The spinless Salpeter equation for a particle of mass 1 in the Hulthén potential

In the continuum in three dimensions (ħ = c = 1), H = √(p² + 1) + V(r), with V = −0.0225/(e^(0.05r) − 1). Bound the lowest level E for ℓ = 0 and 1. Gaps are relative to the binding energy below 1.

Bounds are rounded outwards (lower ones down, upper ones up). Gaps and other percentages come from the printed numbers.

Two local substitutes for the root give lower bounds. One is Herbst's inequality, which in the sector ℓ is |p| ≥ C/r with C = 2Γ(ℓ/2 + 1)²/Γ(ℓ/2 + ½)². It's applied after √(p² + 1) ≥ s|p| + √(1 − s²) for any s in [0, 1]. The other uses that the square root is operator monotone: for any φ(r), 1 + p² ≥ M = 1 + φ′ + (2ℓ + 2)φ/r − φ², so H ≥ V + √M if M ≥ 0. From above, the root lies below each tangent (1 + p² + μ²)/(2μ), which gives a Schrödinger operator, and Ritz's method can take it exactly in momentum space. All bounds are proved in interval arithmetic. Brackets show the gap to the best bound on the other side.

For ℓ = 0, where the binding energy is about 0.118 (uncertified):
- With C = 2/π and s = 0.71, V + 0.71C/r ≥ 0, with its minimum at r → ∞, and the mass adds about 0.7042, so E ≥ 0.704 (152%).
- φ = 0.29/r + 0.522 gives M = 0.2059/r² + 0.74124/r + 0.727516 and E ≥ 0.852 (27%), tightest at r ≈ 0.42 and ∞.
- φ = 0.2821/r + 0.5139 + 0.19/(10 + r) gives M = 0.20251959/r² + 0.73785762/r + 0.73590679 + 0.272802/(r(10 + r)) − 0.195282/(10 + r) − 0.2261/(10 + r)² and E ≥ 0.857 (23%), tightest at r ≈ 1.3 and ∞.
- φ = 0.282056/r + 0.513 + 0.1797/(10 + r) + 0.00162r e^(−0.1r) gives M = 0.202500412864/r² + 0.736610544/r + 0.736831 + 0.00394613856e^(−0.1r) − 0.00182412r e^(−0.1r) − 0.0000026244r²e^(−0.2r) + 0.2580290736/(r(10 + r)) − 0.1843722/(10 + r) − 0.000582228r e^(−0.1r)/(10 + r) − 0.21199209/(10 + r)² and E ≥ 0.858 (22%), tightest at r ≈ 2.3.
- The best φ solves a Klein–Gordon problem: a validated node count shows 1 + p² ≥ max(0.858 − V, 0)², so E ≥ 0.858 (22%).
- The nonrelativistic tangent μ = 1 adds 1 to the level of p²/2 + V, at most −0.0903, so E ≤ 0.910 (44%).
- The tangent μ = 1.12 adds about 1.0064 to the level of p²/2.24 + V, at most −0.1024, so E ≤ 0.904 (39%).
- The radial function e^(−0.62r) has ⟨V⟩ ≈ −0.2680 and ⟨p²⟩ = 0.3844, so Jensen's inequality would put its kinetic term below 1.1767. Its momentum density, ∝ p²/(p² + 0.3844)⁴, gives about 1.1594, so E ≤ 0.892 (29%).
- Polynomials of 4, 6 and 8 terms times e^(−1.2r) give E ≤ 0.88714, 0.88441 and 0.88379 (1.8 s).
So 0.858 ≤ E ≤ 0.88379, a gap of 22%. The last Ritz step gained 2.4% of that.

For ℓ = 1, where the binding energy is about 0.0158 (uncertified):
- With C = π/2 and s = 0.29, V + 0.29C/r ≥ 0, with its minimum at r → ∞, and the mass adds about 0.95703, so E ≥ 0.9570 (172%).
- φ = 1.5/r gives M = 2.25/r² + 1 and E ≥ 0.9647 (123%), tightest at r ≈ 4.8.
- φ = 0.64/r + 0.186r/√(25 + r²) gives M = 1.5104/r² + 1 + 0.69192/√(25 + r²) − 0.034596r²/(25 + r²) − 0.186r²/(25 + r²)^(3/2) and E ≥ 0.9825 (11%), tightest at r ≈ 6.1 and ∞.
- φ = 0.4/r + 0.17r/√(25 + r²) + 2.45/(50 + r) gives M = 1.04/r² + 1 + 0.714/√(25 + r²) + 7.84/(r(50 + r)) − 0.0289r²/(25 + r²) − 0.833r/((50 + r)√(25 + r²)) − 0.17r²/(25 + r²)^(3/2) − 8.4525/(50 + r)² and E ≥ 0.98372 (2.9%), tightest at r ≈ 3.3 and 12.
- The best φ gives E ≥ 0.984154 (0.14%).
- The nonrelativistic tangent μ = 1 adds 1 to the level of p²/2 + V, at most −0.0151081, so E ≤ 0.984892 (4.7%).
- The tangent μ = 1.025 adds about 1.0003049 to the level of p²/2.05 + V, at most −0.0157152, so E ≤ 0.984590 (2.8%).
- The radial function r e^(−0.23r) has ⟨V⟩ ≈ −0.0415108 and ⟨p²⟩ = 0.0529, so Jensen's inequality would put its kinetic term below 1.0261092. Its momentum density, ∝ p⁴/(p² + 0.0529)⁶, gives about 1.0257364, so E ≤ 0.984226 (0.46%).
- Polynomials of 4, 6 and 8 terms times r e^(−0.3r) give E ≤ 0.9841836, 0.9841771 and 0.9841758 (1.6 s).
So 0.984154 ≤ E ≤ 0.9841758, a gap of 0.14%. The last Ritz step gained 6.0% of that.

The step from ℓ = 0 to ℓ = 1 is therefore between 0.100 and 0.127.